Charge transfer with five strictly correlated electrons on 10 sites of a square lattice

A finite lattice model has five electrons, at most one per site. The sites are A (0,0), B (1,0), C (2,0), D (3,0), E (0,1), F (1,1), G (2,1), H (3,1), J (1,2), K (2,2):

  A B C D
  E F G H
    J K

The Coulomb pair energy 100/r is rounded to w = 100, 71, 50, 45, 35, 33, 32 at squared distances r² = 1, 2, 4, 5, 8, 9, 10. For 0 ≤ x ≤ 0.9 the mean occupations are ρ = A x, B 0.9 − x, C 0.6, D x, E 0.4, F 0.7, G 1 − x, H 0.4, J 0.5, K 0.5. A plan is a mixture of configurations (lists of occupied sites) with these means, and V(x) is the least mean repulsion of any plan.

The pair energies are
    B   C   D   E   F   G   H   J   K
A 100  50  33 100  71  45  32  45  35
B     100  50  71 100  71  45  50  45
C         100  45  71 100  71  45  50
D              32  45  71 100  35  45
E                 100  50  33  71  45
F                     100  50 100  71
G                         100  71 100
H                              45  71
J                                 100

Lower bounds. For a potential u on the sites, let c be the least of repulsion minus summed u over the 252 configurations. Averaging over a plan gives V(x) ≥ c + Σ u_i ρ_i(x), a line of slope u_A + u_D − u_B − u_G. Each u below is optimal at the stated x, and a configuration that attains c is in brackets.
1. At x = 0, u = (0, 115, 136, 24, 39, 170, 197, 63, 72, 75) has c = 693 − 578 = 115 (ACFGK) and Σuρ = 615.4 − 288x, so V ≥ 730.4 − 288x.
2. At x = 0.9, u = (0, 12, 45, 28, 33, 69, 58, 25, 33, 28) has c = 535 − 134 = 401 (ACDEK) and Σuρ = 197.8 − 42x, so V ≥ 598.8 − 42x.
3. Lines 1 and 2 cross at x ≈ 0.53, where u = (0, 77, 122, 40, 33, 154, 159, 41, 57, 49) has c = 571 − 365 = 206 (ACDFK) and Σuρ = 491.9 − 196x, so V ≥ 697.9 − 196x.
4. Lines 1 and 3 cross at x ≈ 0.35, where u = (0, 102, 126, 24, 35, 156, 180, 59, 67, 67) has c = 693 − 529 = 164 (ACFGK) and Σuρ = 561.2 − 258x, so V ≥ 725.2 − 258x.
5. Lines 2 and 3 cross at x ≈ 0.64, where u = (0, 19, 56, 32, 33, 96, 93, 33, 60, 52) has c = 571 − 236 = 335 (ACDFK) and Σuρ = 293.3 − 80x, so V ≥ 628.3 − 80x.
6. Lines 1 and 4 cross at x ≈ 0.17, where u = (0, 109, 130, 24, 39, 164, 191, 63, 72, 75) has c = 693 − 560 = 133 (ACFGK) and Σuρ = 596.2 − 276x, so V ≥ 729.2 − 276x.
7. Lines 3 and 4 cross at x ≈ 0.44, where u = (0, 97, 142, 40, 35, 156, 164, 43, 59, 54) has c = 698 − 521 = 177 (ACFGJ) and Σuρ = 533.4 − 221x, so V ≥ 710.4 − 221x.
8. Lines 2 and 5 cross at x ≈ 0.78, where u = (0, 19, 27, 3, 33, 76, 44, 4, 11, 3) has c = 571 − 109 = 462 (ACDFK) and Σuρ = 152.3 − 60x, so V ≥ 614.3 − 60x.
9. Lines 4 and 6 cross at x ≈ 0.22, where u = (0, 106, 130, 27, 39, 161, 188, 63, 72, 75) has c = 693 − 554 = 139 (ACFGK) and Σuρ = 588.4 − 267x, so V ≥ 727.4 − 267x.
10. Lines 2 and 8 cross at x ≈ 0.86, where u = (0, 16, 53, 32, 33, 73, 70, 33, 37, 32) has c = 571 − 190 = 381 (ACDFK) and Σuρ = 228.2 − 54x, so V ≥ 609.2 − 54x.
11. Lines 4 and 9 cross at x ≈ 0.24, where u = (0, 105, 129, 27, 38, 159, 186, 62, 70, 73) has c = 693 − 547 = 146 (ACFGK) and Σuρ = 580.7 − 264x, so V ≥ 726.7 − 264x.

Upper bounds. At both ends, and wherever the highest line changes, a plan attains it:
x = 0: 0.4 BFGHJ + 0.2 BCEGK + 0.2 BCFGK + 0.1 BCEGJ + 0.1 CEFGK costs 0.4·732 + 0.2·677 + 0.2·808 + 0.1·674 + 0.1·732 = 730.4.
Lines 1 and 6, x = 1.2/12 = 0.1: 0.3 BFGHJ + 0.2 BCEGK + 0.1 ACFGK + 0.1 BCEGJ + 0.1 BCFHK + 0.1 BDFGJ + 0.1 CEFGK costs 0.3·732 + 0.2·677 + 0.1·693 + 0.1·674 + 0.1·674 + 0.1·693 + 0.1·732 = 701.6.
Lines 6 and 9, x = 1.8/9 = 0.2: 0.2 ACFGK + 0.2 BCFHK + 0.2 BDFGJ + 0.2 BEGHJ + 0.1 BCEGJ + 0.1 CEFGK costs 0.2·693 + 0.2·674 + 0.2·693 + 0.2·607 + 0.1·674 + 0.1·732 = 674.
Lines 9 and 11, x = 0.7/3 = 7/30: 7/30 ACFGK + 7/30 BDFGJ + 1/6 BEGHJ + 2/15 BCFHK + 0.1 BCEGJ + 0.1 CEFHK + 1/30 BCEGK costs (7/30)·693 + (7/30)·693 + (1/6)·607 + (2/15)·674 + 0.1·674 + 0.1·607 + (1/30)·677 = 665.1.
Lines 11 and 4, x = 1.5/6 = 0.25: 0.25 ACFGK + 0.2 BDFGJ + 0.15 BCFHK + 0.15 BEGHJ + 0.1 BCEGJ + 0.1 CEFHK + 0.05 BDEGJ costs 0.25·693 + 0.2·693 + 0.15·674 + 0.15·607 + 0.1·674 + 0.1·607 + 0.05·572 = 660.7.
Lines 4 and 7, x = 14.8/37 = 0.4: 0.3 ACFHK + 0.2 BDEGJ + 0.2 BDFGJ + 0.1 ACFGK + 0.1 BCEGJ + 0.1 CEFHK costs 0.3·572 + 0.2·572 + 0.2·693 + 0.1·693 + 0.1·674 + 0.1·607 = 622.
Lines 7 and 3, x = 12.5/25 = 0.5: 0.4 ACFHK + 0.3 BDEGJ + 0.1 ACFGJ + 0.1 BDFGJ + 0.1 CDEFK costs 0.4·572 + 0.3·572 + 0.1·698 + 0.1·693 + 0.1·604 = 599.9.
Lines 3 and 5, x = 69.6/116 = 0.6: 0.3 ACFHK + 0.3 BDEGJ + 0.1 ACDFK + 0.1 ACFHJ + 0.1 ADFGJ + 0.1 CDEFK costs 0.3·572 + 0.3·572 + 0.1·571 + 0.1·580 + 0.1·616 + 0.1·604 = 580.3.
Lines 5 and 8, x = 14/20 = 0.7: 0.2 ACDFK + 0.2 ACFHK + 0.2 BDEGJ + 0.1 ACFHJ + 0.1 ADEGJ + 0.1 ADFHJ + 0.1 CDEFK costs 0.2·571 + 0.2·572 + 0.2·572 + 0.1·580 + 0.1·553 + 0.1·556 + 0.1·604 = 572.3.
Lines 8 and 10, x = 5.1/6 = 0.85: 0.35 ACDFK + 0.2 ADFHJ + 0.15 ADEGJ + 0.1 ACEHJ + 0.1 CDEFK + 0.05 ACFHK + 0.05 BDEHJ costs 0.35·571 + 0.2·556 + 0.15·553 + 0.1·537 + 0.1·604 + 0.05·572 + 0.05·532 = 563.3.
Lines 10 and 2, x = 10.4/12 = 13/15: 11/30 ACDFK + 7/30 ADFHJ + 2/15 ADEGJ + 0.1 ACEHJ + 0.1 CDEFK + 1/30 ACEHK + 1/30 BDEHJ costs (11/30)·571 + (7/30)·556 + (2/15)·553 + 0.1·537 + 0.1·604 + (1/30)·532 + (1/30)·532 = 562.4.
x = 0.9: 0.3 ACDFK + 0.3 ADFHJ + 0.1 ACDEK + 0.1 ACEHJ + 0.1 ADEGJ + 0.1 CDEFK costs 0.3·571 + 0.3·556 + 0.1·535 + 0.1·537 + 0.1·553 + 0.1·604 = 561.
Mixing neighbouring plans attains it in between, so V is exact throughout. Its greatest sag below its end-to-end chord is 37.17, and relative to that the largest gap was 45% with 2 lines, 15% with 3, 14% with 4, 4.1% with 5 to 7, 0.54% with 8, 0.18% with 9 and 0.090% with 10.

At a kink two potentials are optimal, so their difference stops a combination of counts n from fluctuating:
x | slope | in every optimal plan
0.1 | −288 → −276 | n(BCFG) = 3
0.2 | −276 → −267 | n(D) − n(BFG) = −2
7/30 | −267 → −264 | 2n(AD) + n(BCEH) = 3
0.25 | −264 → −258 | n(A) − n(GK) = −1
0.4 | −258 → −221 | 16n(CD) − 5n(B) − 8n(J) − 13n(K) − 16n(GH) = −13, and also n(BK) = 1
0.5 | −221 → −196 | 2n(AD) − 3n(GK) − 18n(BC) = −19, and also n(AD) = 1
0.6 | −196 → −80 | 69n(JK) + 66n(AE) + 58n(DH) + 8n(BF) = 201, and also n(AE) = 1
0.7 | −80 → −60 | 49n(ABE) + 29n(F) + 20n(CDH) = 118, and also n(FG) = 1
0.85 | −60 → −54 | 3n(DHK) − 26n(AE) − 29n(BF) = −49, and also n(ADEHK) = 3
13/15 | −54 → −42 | n(AE) − n(CH) − 2n(G) = 0
For any bias b between −196 and −80, V(x) − bx is least at x = 0.6.